Spin- and valley-polarized electrons in graphene's n = 1 Landau level at ν = 2/5 with Thomas–Fermi repulsion: bounds in the thermodynamic limit

Spin- and valley-polarized electrons are restricted to graphene's n = 1 Landau level of the infinite plane, at filling ν = 2/5. In units of the magnetic length ℓ and e²/ℓ, the potential's Fourier transform is 2πf(q)/q with f = q/(1 + q), the level's form factor is F(q) exp(−q²/4) with F = 1 − (1/4) q², and a uniform background cancels the q = 0 term. Bound e, the least energy per particle of a translation-invariant state.

Bounds are rounded outwards (lower ones down, upper ones up). Gaps come from the printed numbers.

A full level has the exchange energy −X, with X = ½∫ f F² exp(−q²/2) dq ≈ 0.13535 (rounded up), and uniform Hartree–Fock has e₀ = −νX ≈ −0.0541. Fourier components b_G of the local filling add Σ b_G² U(G)/(2ν), where U is the direct minus the exchange potential. These periodic states (the crystals are triangular), averaged over translations, bound e from above. Each shows its first shells with |b_G| > 0.002, with U at the unrounded G, and r collects the other shells and the rounding.
Stripes of wave number 1.6, G ≈ 1.60, 3.20, 4.80: e₀ + (5/4)·[2·0.303²·(−0.153) + 2·0.094²·(−0.045) + 2·0.062²·(−0.010) + r] ≤ −0.090, with r ≈ 5×10⁻⁵.
Electron crystal, G ≈ 1.70, 2.95, 3.41: e₀ + (5/4)·[6·0.193²·(−0.152) + 6·0.048²·(−0.059) + 6·0.018²·(−0.036) + r] ≤ −0.0978, with r ≈ −0.00013.
Two-electron bubbles, G ≈ 1.20, 2.09, 2.41: e₀ + (5/4)·[6·0.177²·(−0.108) + 6·0.012²·(−0.129) + 6·0.042²·(−0.100) + r] ≤ −0.082, with r ≈ −0.0016.
Three-electron bubbles, G ≈ 0.98, 1.70, 1.97: e₀ + (5/4)·[6·0.174²·(−0.036) + 6·0.019²·(−0.152) + 6·0.047²·(−0.138) + r] ≤ −0.067, with r ≈ −0.002.

The pair projector on relative angular momentum m has the Fourier transform 4π L_m(q²) exp(−q²/2), with Laguerre's L_m. A positive-definite interaction costs at least its Hartree energy less its self-energy, which for that projector is ν − (−1)^m per particle. Pairs with even m don't occur, so their energies can be changed freely, and the others can be lowered. So add any pair energies w_m with w_m ≤ 0 for odd m and P(q) = f F² + 2q Σ w_m L_m(q²) ≥ 0 for q ≥ 0. Then e ≥ −X − (3/5) Σ_even w_m + (7/5) Σ_odd w_m.
With w₀, …, w₂ = −0.0403, −0.0152, 0, Σ w_m L_m(x) = −0.0555 + 0.0152 x, at x = q². An exact root count shows P ≥ 0, with a local minimum of 0.00030 at q ≈ 1.83. So e ≥ −0.13535 + (−3/5)·(−0.0403) + (7/5)·(−0.0152) ≥ −0.1325.
With w₀, …, w₄ = −0.1054, −0.0417, −0.0177, 0, 0.0013, Σ w_m L_m(x) = −0.1635 + 0.0719 x − 0.0099 x²/2! − 0.0052 x³/3! + 0.0013 x⁴/4!, at x = q². An exact root count shows P ≥ 0, with local minima of 0.00020 at q ≈ 1.71 and 0.0093 at q ≈ 2.99. So e ≥ −0.13535 + (−3/5)·(−0.1218) + (7/5)·(−0.0417) ≥ −0.1207.

The table gives the best such bound, with w_m to six places, as more m are used, so its rows are separate certificates that can beat the more coarsely rounded working above. It also describes the dual optimum (uncertified): the rings where P = 0, which carry all its structure factor, and its pairs per particle in each channel, which would be 4/5 without correlations.
m ≤ | e ≥ | gap | first rings, q | pairs, m = 1, 3, … | time
0 | −0.1354 | 86% | – | – | 60 ms
2 | −0.1324 | 79% | 1.82 | 0 | 0.4 s
4 | −0.1206 | 52% | 1.71, 3.01 | 0, 0.89 | 0.2 s
6 | −0.1206 | 52% | 1.72, 3.01 | 0, 0.89, 2.73 | 0.1 s
8 | −0.1206 | 52% | 1.71, 3.01 | 0, 0.89, 2.69, 0 | 0.3 s
12 | −0.1200 | 51% | 1.68, 2.49, 3.16 | 0, 1.02, 2.17, 0.06 | 0.2 s
20 | −0.1200 | 51% | 1.68, 2.48, 3.16 | 0, 1.02, 2.17, 0.05 | 0.4 s
32 | −0.1200 | 51% | 1.67, 2.33, 2.74 | 0, 1.03, 2.12, 0.08 | 1 s
So −0.1200 ≤ e ≤ −0.0978, with the lower bound from the row m ≤ 12, whose own certificate isn't printed. Gaps are shares of e₀ − (−0.0978) = 0.0437, and include the trial state's error.

Other fillings, with m ≤ 20:
ν | e ≥ | e ≤ | best state tried
1/6 | −0.0639 | −0.0619 | electron crystal
1/4 | −0.0883 | −0.0813 | electron crystal
1/3 | −0.1082 | −0.0927 | electron crystal
1/2 | −0.1322 | −0.1021 | electron crystal